Rabi model: lowest level of a sector

A doublet (σz = ±1, σ₊ = σ₋† = |↑⟩⟨↓|) couples to an untruncated oscillator a. In units of a's quantum,
H = a†a + 0.1σz + (a + a†)(σ₊ + σ₋).
Enclose the lowest energy E among the states that H connects to |0,↑⟩ (no quanta).

Bounds, which may include a small safety margin, are rounded outwards (lower ones down, upper ones up). Gaps, misses and percentage errors come from the printed numbers.

aσ₋ annihilates |0,↑⟩, and a†σ₋ and a†σ₊ alternately generate |0,↑⟩, |1,↓⟩, |2,↑⟩, |3,↓⟩, |4,↑⟩, …. In this chain d(n) = ⟨n|H|n⟩ and β(n) = ⟨n−1|H|n⟩², counting sites from 0.
|2j,↑⟩: d(2j) = 2j + 0.1, β(2j) = 2j.
|2j+1,↓⟩: d(2j+1) = (2j+1) − 0.1 = 2j + 0.9, β(2j+1) = 2j+1.
Thus d = 0.1, 0.9, 2.1, 2.9, 4.1, 4.9, 6.1, 6.9, … and β = 0, 1, 2, 3, 4, 5, 6, 7, ….

For any weight q > 0, a link can lower the energy by at most qψ(n)² + (β/q)ψ(n−1)², by a completed square. So H ≥ diag R, with R(n) = d(n) − q(n) − β(n+1)/q(n+1) and q(0) = 0. The weights q(2j) = 2j and q(2j+1) = 2j+1 give
R(2j) = 2j + 0.1 − 2j − 1 = −0.9,
R(2j+1) = 2j + 0.9 − (2j+1) − 1 = −1.1.
So R = −0.9, −1.1, −0.9, −1.1, −0.9, … and E ≥ R(1) = −1.1.

Now keep sites 0 to 7 exact. For the tail, q(2j) = 0.8(2j) and q(2j+1) = 0.8(2j+1) give
R(2j) = 2j + 0.1 − 0.8(2j) − 1.25 = 0.4j − 1.15,
R(2j+1) = 2j + 0.9 − 0.8(2j+1) − 1.25 = 0.4j − 1.15.
Beyond site 7, R(n) ≥ R(8) = 0.45 ≥ x = −0.991, so there the pivots of H − x, eliminated inwards by p(n) = d(n) − x − β(n+1)/p(n+1), are at least q(n). From q(8) = 6.4, rounding down:
p(7): 7.891 − 8/6.4 → 6.641
p(6): 7.091 − 7/6.641 → 6.036
p(5): 5.891 − 6/6.036 → 4.896
p(4): 5.091 − 5/4.896 → 4.069
p(3): 3.891 − 4/4.069 → 2.907
p(2): 3.091 − 3/2.907 → 2.059
p(1): 1.891 − 2/2.059 → 0.919
p(0): 1.091 − 1/0.919 → 0.002
All are positive, so E ≥ −0.991. The state ψ = (46, −50, 34, −20, 10, −5, 2, −1) has Σψ² = 6302 and Σdψ² = 211.6 + 2250 + 2427.6 + 1160 + 410 + 122.5 + 24.4 + 6.9 = 6613, and the links subtract 2(2300√1 + 1700√2 + 680√3 + 200√4 + 50√5 + 10√6 + 2√7) ≥ 12847, so ⟨H⟩ ≤ (6613 − 12847)/6302 ≤ −0.989.

The coupling lowers the level by S = d(0) − E ≈ 1.09. Each row is a separate certificate, whose pivots keep more digits than the worked ones.
last site kept | lower (pivots) | upper (chain cut there) | gap/S | time
1 | −1.16 | −0.57 | 0.54 | 4 ms
2 | −1.04 | −0.84 | 0.18 | 3 ms
4 | −0.994 | −0.977 | 0.016 | 5 ms
6 | −0.98983 | −0.98923 | 5.5e-4 | 4 ms
9 | −0.9896873 | −0.9896860 | 1.2e-6 | 4 ms
11 | −0.989686998 | −0.989686985 | 1.2e-8 | 4 ms

The bound −1.1 misses by 10% of S, of which 97.1% is ⟨R⟩ − R(1) and 2.9% the dropped squares. Uncertified, ⟨a†a⟩ ≈ 1.05 and ⟨σz⟩ ≈ 0.071.

Second-order perturbation theory about site 0 gives 0.1 − 1/0.8 ≈ −1.150, which is too low by 15% of S. Fourth order adds (1/0.8²)(1/0.8 − 2/2) ≈ 0.391, and the sum, −0.759, is too high by 21% of S. Without the even links (rotating-wave approximation) the lowest level is in the pair |0,↑⟩, |1,↓⟩, at 0.5 − √(0.4² + 1) ≈ −0.5770, which is too high by 38% of S.

With the couplings scaled by λ, new round weights, and the miss and S taken from each row's upper bound:
λ | bound from the least R | E | its miss/S
0.25 | 0.0000 | [0.0232, 0.0233] | 30%
0.5 | −0.2125 | [−0.1947, −0.1946] | 6.1%
1.5 | −2.3500 | [−2.2502, −2.2501] | 4.3%
2 | −4.1000 | [−4.0007, −4.0006] | 2.4%
3 | −9.1000 | [−9.0003, −9.0002] | 1.1%